A Coulomb centre in an anisotropic trap

(a) A particle in three dimensions has H = p₁² + p₂² + p₃² − 2/r + y²/16, with ħ = 1 and momenta p₁, p₂, p₃ along x, y, z. Enclose its lowest energy E₀.
(b) As in (a), with H = p₁² + p₂² + p₃² − 2/r + x²/16 + y²/16.

Bounds are rounded outwards (lower ones down, upper ones up). Gaps and percentages come from the rounded numbers as printed.

(a) Split the coefficient of pᵢ² as sᵢ² + tᵢ². Expanding Σ‖(sᵢ∂ᵢ + κxᵢ/r)ψ‖² ≥ 0 gives Σsᵢ²pᵢ² ≥ (κ/r)Σsᵢ(1 − xᵢ²/r²) − κ², and the last sum is at least that of the two smallest sᵢ, so κ can be set to cancel the Coulomb term. The rest of each kinetic term goes to the trap, as t²p² + w²x² ≥ tw.

All of the kinetic energy: s = (1, 1, 1) needs κ = 2/(1 + 1) = 1, so E₀ ≥ −1.

A share for each axis: s = (1, 24/25, 1) leaves t = (0, 7/25, 0), and needs κ = 2/(24/25 + 1) = 50/49, so E₀ ≥ −2500/2401 + 7/100 > −0.972.

A radial state sees the averages over the axes, (−∇² + V) with V = r²/48 − 2/r; call the bracket's lowest level ε. The state ψ = e^(−ar) has ⟨rⁿ⁺¹⟩/⟨rⁿ⟩ = (n + 3)/(2a), and kinetic energy a². So ⟨−∇² + V⟩ = a² + 1/(16a²) − 2a, which has a minimum near a = 1.05, and a = 1 gives ε ≤ 1 + 1/16 − 2 = −15/16 < −0.937. Hence E₀ ≤ ε ≤ −15/16 < −0.937.

So −0.972 ≤ E₀ ≤ −0.937, a gap of 3.2% of the kinetic energy (1.09). Numerically (uncertified) E₀ ≈ −0.9458. On the same scale the lower bounds −1.000 and −0.972 miss it by 5.0% and 2.4%, and the upper by 0.81%.

(b) All of the kinetic energy: s = (1, 1, 1) needs κ = 2/(1 + 1) = 1, so E₀ ≥ −1.

One share for all axes: s = (24/25, 24/25, 24/25) leaves t = (7/25, 7/25, 7/25), and needs κ = 2/(24/25 + 24/25) = 25/24, so E₀ ≥ −625/576 + 7/100 + 7/100 > −0.946.

A radial state sees the averages over the axes, (−∇² + V) with V = r²/24 − 2/r; call the bracket's lowest level ε. The state ψ = e^(−ar) has ⟨rⁿ⁺¹⟩/⟨rⁿ⟩ = (n + 3)/(2a), and kinetic energy a². So ⟨−∇² + V⟩ = a² + 1/(8a²) − 2a, which has a minimum near a = 1.10, and a = 7/6 gives ε ≤ 49/36 + 9/98 − 7/3 = −1553/1764 < −0.880. Hence E₀ ≤ ε ≤ −1553/1764 < −0.880.

So −0.946 ≤ E₀ ≤ −0.880, a gap of 5.6% of the kinetic energy (1.17). Numerically (uncertified) E₀ ≈ −0.8944. On the same scale the lower bounds −1.000 and −0.946 miss it by 9.0% and 4.4%, and the upper by 1.2%.